Rydberg blockade on a 36-site patch of the maple-leaf lattice, at detuning Δ = 1.5

36 atoms sit on a triangular grid of spacing 1 (dots are empty):
   1   2   .   3   4   5   .
 .   6   7   8   9  10  11
  12  13  14  15   .  16  17
18  19   .  20  21  22  23
  24  25  26  27  28  29   .
30  31  32  33   .  34   .
   .   .  35  36   .   .   .
A radius of 1.3 blockades 75 pairs. No such pair may be doubly excited. In units of half the Rabi frequency, H = −Σ σˣᵢ − Δk on the allowed configurations, where k counts excited atoms and Δ = 1.5. Bound the lowest energy E₀.

Bounds, including those on Hψ/ψ, ⟨k⟩ and the cliques' levels, are rounded outwards (lower ones down, upper ones up). Widths come from the printed bounds.

Keeping the blockade only inside the cliques {1,2,6}, {3,8,9}, {4,5,10}, {7,13,14}, {11,17}, {12,18,19}, {15,20,21}, {16,22,23}, {24,30,31}, {25,26,32}, {27}, {28,29,34}, {33,35,36} enlarges the space, which can only lower the energy. Each clique is then a superatom whose drive grows as √size, with lowest level −(1.5 + √(2.25 + 4×3))/2 > −2.638, −(1.5 + √(2.25 + 4×2))/2 > −2.351 and −(1.5 + √(2.25 + 4×1))/2 = −2, so E₀ ≥ −11×2.638 − 2.351 − 2 = −33.369. Keeping it inside the larger parts {1…18} and {19…36}, with 1713 and 1611 states, certified diagonalization gives E₀ ≥ −15.297 − 15.194 = −30.491.

Off-diagonal elements are ≤ 0, so E₀ ≥ min Hψ/ψ for any ψ > 0 (Barta). The N(k) configurations with k excitations leave at most F(k) atoms free to be excited. Take ψ = 0.93ᵏ. Then Hψ/ψ (last column) is lowest for an excited set that leaves the most free:
k | N | F | −k/0.93 − 1.5k − 0.93F ≥
0 | 1 | 36 | −33.48
1 | 36 | 33 | −33.27
2 | 555 | 30 | −33.06
3 | 4810 | 27 | −32.84
4 | 25,884 | 24 | −32.63
5 | 90,254 | 21 | −32.41
6 | 206,845 | 18 | −32.2
7 | 310,092 | 16 | −32.91
8 | 297,605 | 13 | −32.7
9 | 175,580 | 10 | −32.48
10 | 59,575 | 8 | −33.2
11 | 10,432 | 5 | −32.98
12 | 786 | 3 | −33.7
13 | 28 | 0 | −33.48
So this ψ gives E₀ ≥ −33.70. From above, ψ = 1ᵏ weights the rows by N×1ᵏ ≈ 1, 36, 555, 4810, 25,884, 90,254, 206,845, 310,092, 297,605, 175,580, 59,575, 10,432, 786, 28. The unrounded weights give ⟨k⟩ ≥ 7.326, so E₀ ≤ −(1.5 + 2/1)⟨k⟩ ≤ −25.64.

Now let ψ be any function of k. Barta gives E₀ ≥ −32.85 if every ratio r(k) = ψ(k+1)/ψ(k) has F(k)r(k) ≤ 32.85 − 1.5k − k/r(k−1). Rounding each down:
  r(0) = 32.85/36 → 0.9125
  r(1) = (32.85 − 1.5 − 1/0.9125)/33 → 0.91679
  r(2) = (32.85 − 3 − 2/0.91679)/30 → 0.92228
  r(3) = (32.85 − 4.5 − 3/0.92228)/27 → 0.92952
  r(4) = (32.85 − 6 − 4/0.92952)/24 → 0.93944
  r(5) = (32.85 − 7.5 − 5/0.93944)/21 → 0.95369
  r(6) = (32.85 − 9 − 6/0.95369)/18 → 0.97548
  r(7) = (32.85 − 10.5 − 7/0.97548)/16 → 0.94837
  r(8) = (32.85 − 12 − 8/0.94837)/13 → 0.95495
  r(9) = (32.85 − 13.5 − 9/0.95495)/10 → 0.99254
  r(10) = (32.85 − 15 − 10/0.99254)/8 → 0.97185
  r(11) = (32.85 − 16.5 − 11/0.97185)/5 → 1.00627
  r(12) = (32.85 − 18 − 12/1.00627)/3 → 0.97492
and finally 32.85 − 19.5 − 13/0.97492 ≈ 0.016 ≥ 0. This is a tridiagonal eigenproblem with squared off-diagonals (k+1)F(k) = 36, 66, 90, 108, 120, 126, 126, 128, 117, 100, 88, 60, 39. Rayleigh's upper bound replaces F(k) by its mean (k+1)N(k+1)/N(k), giving 36, 61.7, 78.0, 86.1, 87.2, 82.5, 73.5, 61.4, 47.8, 33.9, 21.2, 10.8, 6.02.

Barta's and Rayleigh's bounds, each optimized separately, with parameters counted after symmetry and widths relative to the 6.23 that driving provably gains below −19.5:
  ψ(k), from the two tridiagonal eigenvalues (13 parameters): [−32.85, −25.73], 114%
The larger parts do better from below, and narrow that to [−30.491, −25.73], 76%.

Elsewhere ψ(k) gives [−7.75, −7.20] at Δ = −4, [−21.06, −16.99] at Δ = 0, [−37.66, −29.88] at Δ = 2 and [−261.91, −260.30] at Δ = 20. For large Δ the ends approach −13Δ − 39/Δ and −13Δ − 6.02/Δ.